Bounds on LiHe₂H⁶⁺ (line with spacings R, 2R/3 and R, R = 1.25 bohr) carried over from other molecules

Two electrons move in the continuum around fixed nuclei: He(1), He(2), Li and H lie on a line in that order, with spacings R, 2R/3 and R, where R = 1.25. In atomic units Ĥ = h₁ + h₂ + 1/r₁₂, with h = −∇²/2 − 2/r_He(1) − 2/r_He(2) − 3/r_Li − 1/r_H. Energies omit the nuclear repulsion, 6/0.8333 + 3/1.25 + 4/1.25 + 2/2.0833 + 6/2.0833 + 2/3.3333 ≈ 17.240. The point group is C∞v, of whose rotations about the z axis only multiples of 45° are used to sort the states. How well do certified results for other charges and sizes bound the energy E of its lowest singlet and triplet, with no new integral?

Bounds are rounded outwards (lower ones down, upper ones up), with L/κ and its weighted sum rounded down and the cost of missing charge up. Percentages come from the printed numbers.

Let another molecule have the certified lower bound L, and fit on some of these centres when enlarged κ times. Scaling gives κT − ΣZ/r + 1/r₁₂ ≥ L/κ with its charges Z, where T is the kinetic energy. From a library of solved molecules of comparable charge and size, a linear program picks some, with weights w that use no more repulsion than Ĥ has (Σw ≤ 1), and leave a share t = 1 − Σwκ ≥ 0 of T. If charges totalling z are missing once w is rounded down, they and tT are bounded like a hydrogenic atom, which costs z²/t for singlets and 5z²/(8t) for triplets. Then E is at least Σ wL/κ less that cost. Each row names a molecule, its charges and the centres that it is put on, and κ is the first two centres' distance here over that in the molecule (rounded up if irrational).

singlets of diatomics | L | κ | Z at He(1) | Z at He(2) | Z at Li | Z at H | L/κ | w
Li₂⁴⁺ (3, 3) on He(2), Li | −13.512 | 0.833333/1.25 ≈ 2/3 | 0 | 3 | 3 | 0 | −20.268 | 1/3
Li₂⁴⁺ (3, 3) on He(1), Li | −10.670 | 2.083333/3 ≈ 25/36 | 3 | 0 | 3 | 0 | −15.365 | 1/15
Li₂⁴⁺ (3, 3) on He(2), H | −10.670 | 2.083333/3 ≈ 25/36 | 0 | 3 | 0 | 3 | −15.365 | 4/15
C₂¹⁰⁺ (6, 6) on He(1), Li | −44.857 | 2.083333/1.25 ≈ 5/3 | 6 | 0 | 6 | 0 | −26.915 | 0.3
C₂¹⁰⁺ (6, 6) on He(2), H | −43.354 | 2.083333/1.5 ≈ 25/18 | 0 | 6 | 0 | 6 | −31.215 | 1/30
weighted sum |  | 1 | 2 | 2 | 3 | 1 | −20.9927 | 1

No charge is missing, so E ≥ −20.9927.

singlets of up to three centres | L | κ | Z at He(1) | Z at He(2) | Z at Li | Z at H | L/κ | w
He₂H³⁺ (2, 1, 2) on Li, He(2), He(1) | −6.413 | 0.833333/1.25 ≈ 2/3 | 2 | 1 | 2 | 0 | −9.620 | 4/21
Li₂He⁶⁺ (3, 2, 3) on Li, He(2), He(1) | −14.731 | 0.833333/1 ≈ 5/6 | 3 | 2 | 3 | 0 | −17.678 | 1/3
Li₃⁷⁺ (3, 3, 3) on He(2), Li, H | −20.675 | 0.833333/0.8 ≈ 25/24 | 0 | 3 | 3 | 3 | −19.848 | 1/3
Li₃⁷⁺ (3, 3, 3) on Li, He(2), He(1) | −20.675 | 0.833333/0.8 ≈ 25/24 | 3 | 3 | 3 | 0 | −19.848 | 1/21
B₂⁸⁺ (5, 5) on He(1), Li | −34.558 | 2.083333/1 ≈ 25/12 | 5 | 0 | 5 | 0 | −16.588 | 2/21
weighted sum |  | 1 | 2 | 2 | 3 | 1 | −16.8660 | 1

No charge is missing, so E ≥ −16.8660.

singlets of up to four centres | L | κ | Z at He(1) | Z at He(2) | Z at Li | Z at H | L/κ | w
LiHe₂⁵⁺ (3, 2, 2) on Li, He(2), He(1) | −13.514 | 0.833333/1 ≈ 5/6 | 2 | 2 | 3 | 0 | −16.217 | 3/7
LiHeH₂⁵⁺ (1, 3, 2, 1) on H, Li, He(2), He(1) | −15.029 | 1.25/1.25 = 1 | 1 | 2 | 3 | 1 | −15.029 | 2/7
Li₂He₂⁸⁺ (3, 2, 3, 2) on He(1), He(2), Li, H | −21.436 | 1.25/1 = 1.25 | 3 | 2 | 3 | 2 | −17.149 | 1/7
Li₃He⁹⁺ (3, 3, 2, 3) on H, Li, He(2), He(1) | −23.283 | 1.25/1 = 1.25 | 3 | 2 | 3 | 3 | −18.627 | 1/7
weighted sum |  | 1 | 2 | 2 | 3 | 1 | −16.3550 | 1

No charge is missing, so E ≥ −16.3550. From above, the library's best singlet trial function for this shape, that of LiHeH₂⁵⁺ (1, 3, 2, 1) on H, Li, He(2), He(1), with κ = 1, has T ≤ 7.704, 1/r₁₂ ≤ 1.565 and Σ1/r ≥ 1.421 at H, 5.179 at Li, 3.121 at He(2) and 1.092 at He(1), so E ≤ 7.704 + (1.565 − 1.421 − 3·5.179 − 2·3.121 − 2·1.092) ≤ −16.115.

triplets of diatomics | L | κ | Z at He(1) | Z at He(2) | Z at Li | Z at H | L/κ | w
BeLi⁵⁺ (4, 3) on He(2), He(1) | −17.246 | 1.25/1.25 = 1 | 3 | 4 | 0 | 0 | −17.246 | 0.027
BeLi⁵⁺ (4, 3) on He(2), H | −14.909 | 2.083333/2.5 ≈ 5/6 | 0 | 4 | 0 | 3 | −17.891 | 0.101
BeLi⁵⁺ (4, 3) on Li, He(1) | −14.909 | 2.083333/2.5 ≈ 5/6 | 3 | 0 | 4 | 0 | −17.891 | 0.568
Be₂⁶⁺ (4, 4) on He(2), Li | −24.146 | 0.833333/0.8 ≈ 25/24 | 0 | 4 | 4 | 0 | −23.181 | 0.128
C₂¹⁰⁺ (6, 6) on He(1), Li | −43.352 | 2.083333/1.5 ≈ 25/18 | 6 | 0 | 6 | 0 | −31.214 | 0.035
NB¹⁰⁺ (7, 5) on He(2), H | −45.865 | 2.083333/1.25 ≈ 5/3 | 0 | 7 | 0 | 5 | −27.519 | 0.138
weighted sum |  | 1121/1125 | 1.995 | 1.99 | 2.994 | 0.993 | −20.2921 | 0.997

With z = 0.005 + 0.01 + 0.006 + 0.007 and t = 4/1125, E ≥ −20.2921 − 0.1379 = −20.4300.

triplets of up to three centres | L | κ | Z at He(1) | Z at He(2) | Z at Li | Z at H | L/κ | w
He₂H³⁺ (2, 1, 2) on Li, He(2), He(1) | −6.375 | 0.833333/1.25 ≈ 2/3 | 2 | 1 | 2 | 0 | −9.563 | 0.275
Li₃⁷⁺ (3, 3, 3) on He(2), Li, H | −19.172 | 0.833333/0.8 ≈ 25/24 | 0 | 3 | 3 | 3 | −18.406 | 0.286
Li₃⁷⁺ (3, 3, 3) on Li, He(2), He(1) | −19.172 | 0.833333/0.8 ≈ 25/24 | 3 | 3 | 3 | 0 | −18.406 | 0.101
BeLiHe⁷⁺ (4, 2, 3) on Li, He(2), He(1) | −20.070 | 0.833333/0.8 ≈ 25/24 | 3 | 2 | 4 | 0 | −19.268 | 0.28
B₂⁸⁺ (5, 5) on He(1), Li | −34.001 | 2.083333/1 ≈ 25/12 | 5 | 0 | 5 | 0 | −16.321 | 0.032
C₂¹⁰⁺ (6, 6) on He(1), H | −43.352 | 3.333333/1.5 ≈ 20/9 | 6 | 0 | 0 | 6 | −19.509 | 0.023
weighted sum |  | 14341/14400 | 1.991 | 1.996 | 2.991 | 0.996 | −16.1190 | 0.997

With z = 0.009 + 0.004 + 0.009 + 0.004 and t = 59/14400, E ≥ −16.1190 − 0.1032 = −16.2222.

triplets of up to four centres | L | κ | Z at He(1) | Z at He(2) | Z at Li | Z at H | L/κ | w
LiHe₂⁵⁺ (3, 2, 2) on Li, He(2), He(1) | −12.192 | 0.833333/1 ≈ 5/6 | 2 | 2 | 3 | 0 | −14.631 | 0.4
LiH₃⁴⁺ (1, 3, 1, 1) on H, Li, He(2), He(1) | −9.276 | 1.25/1.5 = 5/6 | 1 | 1 | 3 | 1 | −11.132 | 0.2
LiHe₃⁷⁺ (2, 3, 2, 2) on H, Li, He(2), He(1) | −17.580 | 1.25/1 = 1.25 | 2 | 2 | 3 | 2 | −14.064 | 0.2
Li₃He⁹⁺ (3, 3, 3, 2) on He(1), He(2), Li, H | −23.637 | 1.25/1 = 1.25 | 3 | 3 | 3 | 2 | −18.910 | 0.2
weighted sum |  | 1 | 2 | 2 | 3 | 1 | −14.6736 | 1

No charge is missing, so E ≥ −14.6736. From above, the library's best triplet trial function for this shape, that of LiHeH₂⁵⁺ (1, 3, 2, 1) on H, Li, He(2), He(1), with κ = 1, has T ≤ 8.121, 1/r₁₂ ≤ 0.905 and Σ1/r ≥ 1.346 at H, 4.136 at Li, 3.384 at He(2) and 1.346 at He(1), so E ≤ 8.121 + (0.905 − 1.346 − 3·4.136 − 2·3.384 − 2·1.346) ≤ −14.188.

Solving this system directly shows the losses. In brackets is each bound's distance from the direct upper bound, relative to the ionization energy (the ion's ground energy, from a separate trial function, less this level's upper bound: −8.898 + 16.142 = 7.244 for ¹Σ⁺, −8.898 + 14.347 = 5.449 for ³Σ⁺):

spin | direct enclosure | direct, without electron repulsion | carried lower bounds | carried upper bound
singlet | [−16.1422615, −16.1421862] | −17.798 (23%) | −20.9927 (67%), −16.8660 (10%), −16.3550 (2.9%) | −16.115 (0.38%)
triplet | [−14.347656, −14.347286] | −15.195 (16%) | −20.4300 (112%), −16.2222 (34%), −14.6736 (6.0%) | −14.188 (2.9%)

The carried bounds alone put the triplet at least 1.4414 above the singlet.